Glauber dynamics of a lattice gas on the anisotropic honeycomb lattice

Every site of the anisotropic honeycomb lattice (each site has 2 zigzag bonds and 1 vertical bond) has a particle (●) or none (○). A configuration's weight has a factor 0 per zigzag bond with both ends occupied, 2 per vertical bond with both ends occupied and 1/3 per particle. At rate 1 each site is redrawn given the rest. Bound the generator's least nonzero decay rate Δ, for all large periodic systems whose sides are multiples of 6 cells.

All bounds and ranges are rounded outwards (lower limits down, upper ones up). The percentage width comes from the printed bounds.

Dobrushin's bound. A one-site difference between two coupled copies heals at rate 1. It spreads to a neighbour no faster than its influence, the total variation by which it changes that neighbour's law. So Δ ≥ 1 − Σ influence. Throughout, outside neighbours are treated as independent, even if shared or adjacent, which only adds cases. A site's law, as one neighbour (the partner) changes, with one row for each value of its odds:
other neighbours | odds ●:○ without the partner | P(●) if the partner is ●, ○ | influence
zigzag bond:
zigzag ●, vertical ● | 0:1 | 0, 0 | 0
zigzag ○, vertical ● | 2:3 | 0, 2/5 | 2/5
zigzag ○, vertical ○ | 1:3 | 0, 1/4 | 1/4
vertical bond:
zigzag ●● | 0:1 | 0, 0 | 0
zigzag ○○ | 1:3 | 2/5, 1/4 | 3/20
Here 1 − (2·2/5 + 1·0.15) gives Δ ≥ 1/20.

Pairs. Minus the generator is a sum H of projectors hₓ = 1 − (conditional average over site x), which commute unless adjacent, so H² ≥ H + Σ{h,h′} over bonds. Also {h,h′} ≥ −c(h + h′), with c the two sites' maximal correlation given the rest. The largest distinct values:
bond | their odds without each other | joint weights | c²
zigzag | 2:3, 2:3 | [[0,2], [2,3]] | 4²/(2·5·2·5) = 4/25
vertical | 1:3, 1:3 | [[2,3], [3,9]] | 9²/(5·12·5·12) = 9/400
So the largest c on each bond equals the largest influence, and this gains nothing on Dobrushin.

The coefficient of h may depend on the other sites, which h leaves alone. An exact check shows {h,h′} + ah + a′h′ ≥ 0 with these a, listed by the site's odds without its partner, for partner ●, ○ (a dash where h vanishes):
zigzag bond: 2:3 → –, 0.41; 1:3 → –, 0.26
vertical bond: 1:3 → −0.02, 0.28
Over its bonds, a site's a add up to 2·0.41 − 0.02 = 0.8 amid zigzag ○○, vertical ●; 2·0.26 + 0.28 = 0.8 amid zigzag ○○, vertical ○. The largest possible sum is 0.8, so Δ ≥ 0.2.

Clusters. A semidefinite program shares the products in H² among the bonds and the connected sets of k sites, so that each set's Σb{h,h′} + Σah is ≥ 0 for every boundary. Then Δ ≥ 1 − Σa, summed over the sets that contain a site.
k | shapes | boundary cases | Δ ≥ (each a constant) | Δ ≥ (each a depends on the neighbours) | unknowns in the latter | seconds
2 | 2 | 7 | 0.0499 | 0.226 | 4 | 0.01
3 | 2 | 30 | 0.225 | 0.355 | 19 | 0.03
4 | 5 | 93 | 0.345 | 0.417 | 52 | 0.1
5 | 8 | 332 | 0.387 | 0.427 | 143 | 1
Without the positive products of non-neighbours, k = 5 gives 0.292.

Upper bound. Δ ≤ ⟨H²⟩/⟨H⟩ for any test function. Take Σεₓuₓ, with u = 1, 0 on ●, ○ and ε changing sign across zigzag bonds only. With dₓ = hₓuₓ, the ratio is 1 + 2Σ_bonds Re(ε*ε′)⟨dd′⟩/Σ_sites |ε|²⟨d²⟩. Each average lies between its extremes over all boundary conditions of a surrounding patch:
patch | ⟨d²⟩ | ⟨dd′⟩ zigzag | ⟨dd′⟩ vertical | Δ ≤
6 sites (0.01 s) | 0.092 to 0.178 | 0.016 to 0.0451 | −0.0305 to −0.0058 | 0.788
10 sites (0.01 s) | 0.111 to 0.155 | 0.0186 to 0.0384 | −0.0195 to −0.0067 | 0.717
14 sites (0.03 s) | 0.118 to 0.144 | 0.024 to 0.0327 | −0.0161 to −0.0102 | 0.596
20 sites (0.9 s) | 0.126 to 0.139 | 0.0252 to 0.0298 | −0.0159 to −0.0121 | 0.551
Per cell, the last is 1 + (−4·0.0252 − 2·0.0121)/(2·0.139). So 0.427 ≤ Δ ≤ 0.551, a width of 23% of the upper bound.